A Peierls distortion of the Hubbard model with exchange on the tetramerized chain at n = 1/2

Spin-½ electrons move on an infinite one-dimensional lattice with sites A, B, C, D, E, F, G and L in each cell. Each cell's bonds, with the far end's cell offset in brackets, are of three types:
  α (in tetramers): A–B, C–D, E–F, G–L, with t = 1, J = 0.4
  β (in tetramers): B–C, F–G, with t = 1, J = 0.4
  γ (between tetramers): D–E, L–A(1), with t = 0.3, J = 0.04
Each site has two bonds.

  H = Σ_bonds [−t T_ij + J S_i·S_j] + Σ_sites U d_i,

with T_ij = Σ_σ (c†_iσ c_jσ + h.c.), n_i = n_i↑ + n_i↓, d_i = n_i↑ n_i↓ and S_i the spin at i. Here U = 1. There are n = 1/2 electrons per site, or 4 per cell, and e is the ground-state energy per site. A static distortion multiplies t by 1 + u on A–B and G–L, and by 1 − u on C–D and E–F, at an elastic cost Ku² per site, with |u| ≤ 1. For which K does the minimum of Φ = e(u) + Ku² provably lie at u ≠ 0, and where?

Bounds on e, Φ and |u| are rounded outwards (lower ones down, upper ones up), and the limits on K down; a tiny safety margin can shift even round values. Gaps come from the printed numbers.

Lower bounds come from Anderson's argument. In a symmetry-averaged state equivalent terms have equal means, so one cell of H − μ Σ n_i has the same mean as any cluster operator h with the same total coefficient for each type of term. That mean is at least the lowest level of h over all particle numbers, or the sum of these if several clusters share h. The equivalent sites are A ~ D ~ E ~ L and B ~ C ~ F ~ G. At u ≠ 0 only the symmetries that keep the distortion count, so some types split. The coefficients are optimized on the sites A0 B0 C0 D0 E0 (I) and F0 G0 L0 A1 B1 (II), and then on D0 E0 F0 G0 L0 A1 B1, there with T_ij and S_i·S_j allowed on further pairs, in 2 s a point. Sites are named by position, so B1 is site B of cell 1. Upper bounds are from matrix-product states of bond dimension up to 56. The gap between the two is given relative to the energy 0.7911 that the undistorted trial state gains over uncorrelated sites, filled at random so as to minimize just the on-site terms. These have energy 0.

At u = 0, with sites numbered from 1 as listed, the coefficients on five sites, at μ = −0.934, round to
  h on I = −1.364 T_12 − 2.636 T_34 − 2 T_23 − 0.6 T_45 + 0.657 S_1·S_2 + 0.943 S_3·S_4 + 0.8 S_2·S_3 + 0.08 S_4·S_5 + 1.122 d_1 + 2.886 d_4 − 0.008 d_5 + 1.649 d_2 + 2.351 d_3 + 0.848 n_1 + 2.758 n_4 + 0.13 n_5 + 1.534 n_2 + 2.201 n_3.
  h on II = 0.001 n_2.
With 0, 1, 2, … electrons the lowest levels are about 0.00, −1.43, −2.656, −2.656, −2.656, −1.85, −0.66, 2.96, 7.11, 14.76, 22.94 on I; 0.000, 0.000, 0.000, 0.000, 0.000, 0.000, 0.000, 0.000, 0.000, 0.001, 0.002 on II. The proved minima give e ≥ [−2.6565 − 0.0001 − 0.934 × 4]/8 ≥ −0.7991.

At u = 0.5, the coefficients on five sites, at μ = −1.215, round to
  h on I = −0.46 T_12 − 0.868 T_23 − T_34 − 0.3 T_45 + 0.268 S_2·S_3 + 0.8 S_3·S_4 + 0.04 S_4·S_5 + 0.28 d_1 + 0.646 d_2 + 1.059 d_3 + 1.991 d_4 + 0.009 d_5 − 0.114 n_1 + 0.157 n_2 + 1.01 n_3 + 2.364 n_4 + 0.066 n_5.
  h on II = −1.539 T_23 − 1.001 T_45 − 1.132 T_12 − 0.3 T_34 + 0.336 S_2·S_3 + 0.464 S_4·S_5 + 0.532 S_1·S_2 + 0.04 S_3·S_4 + 1.12 d_3 + 0.6 d_4 + 1.067 d_2 + 0.287 d_5 + 0.941 d_1 + 1.361 n_3 + 1.183 n_4 + 1.472 n_2 + 0.801 n_5 + 1.42 n_1.
The levels are about 0.00, −0.73, −1.311, −1.311, −1.301, −1.11, −0.81, 0.67, 2.24, 6.18, 10.95 on I; 0.00, −0.52, −0.869, −0.869, −0.869, 0.73, 2.83, 5.31, 7.87, 12.08, 16.49 on II. The proved minima give e ≥ [−1.3110 − 0.8689 − 1.215 × 4]/8 ≥ −0.8800.

The table's other lower bounds, including all those on 7 sites, come from separate certificates that are not shown. Unless stated otherwise, what follows uses the better lower bound in each row.
u | lower bound, 5 sites | lower bound, 7 sites | upper bound | gap
0 | −0.7991 | −0.7945 | −0.7911 | 0.43%
0.1 | −0.8061 | −0.7984 | – | –
0.2 | −0.8153 | −0.8086 | −0.8057 | 0.37%
0.3 | −0.8312 | −0.8255 | −0.8233 | 0.28%
0.4 | −0.8529 | −0.8484 | −0.8469 | 0.19%
0.5 | −0.8800 | −0.8766 | −0.8757 | 0.11%
0.6 | −0.9116 | −0.9092 | −0.9086 | 0.076%
0.8 | −0.9847 | −0.9838 | −0.9836 | 0.025%
1 | −1.0667 | −1.0666 | – | –

The lattice distorts if some trial state has Φ below the lower bound at u = 0:
  u = 0.2: (−0.7945 + 0.8057)/0.2² proves it for K < 0.280
  u = 0.3: (−0.7945 + 0.8233)/0.3² proves it for K < 0.320
  u = 0.4: (−0.7945 + 0.8469)/0.4² proves it for K < 0.327
  u = 0.5: (−0.7945 + 0.8757)/0.5² proves it for K < 0.324
  u = 0.6: (−0.7945 + 0.9086)/0.6² proves it for K < 0.316
  u = 0.8: (−0.7945 + 0.9836)/0.8² proves it for K < 0.295
So u ≠ 0 for every K < 0.327. The bound from five sites would reach K < 0.306. If the trial energy at u = 0 were exact, the limit would be 0.365.

A symmetry reverses u, and e is concave in u since H is linear in it. So between grid points e lies above the chords of the lower bounds. At K = 0.26 the best trial state has Φ ≤ −0.9836 + 0.26 × 0.8² ≤ −0.8172.
range of u | slope of the chord | Φ is at least | verdict
0 to 0.1 | −0.039 | −0.7960 | excluded
0.1 to 0.2 | −0.102 | −0.7983 | excluded
0.2 to 0.3 | −0.169 | −0.8021 | excluded
0.3 to 0.4 | −0.229 | −0.8068 | excluded
0.4 to 0.5 | −0.282 | −0.8116 | excluded
0.5 to 0.6 | −0.326 | −0.8156 | excluded
0.6 to 0.8 | −0.373 | −0.8192 | possible
0.8 to 1 | −0.414 | −0.8174 | possible
Solving for the crossings, and rounding outwards, leaves 0.63 ≤ |u| ≤ 0.83.

At K = 0.18, u = 0.8 gives Φ ≤ −0.8684, which leaves 0.79 ≤ |u| ≤ 1. At K = 0.5, u = 0 gives Φ ≤ −0.7911, which leaves |u| ≤ 0.17. At K = 2, u = 0 gives Φ ≤ −0.7911, which leaves |u| ≤ 0.06.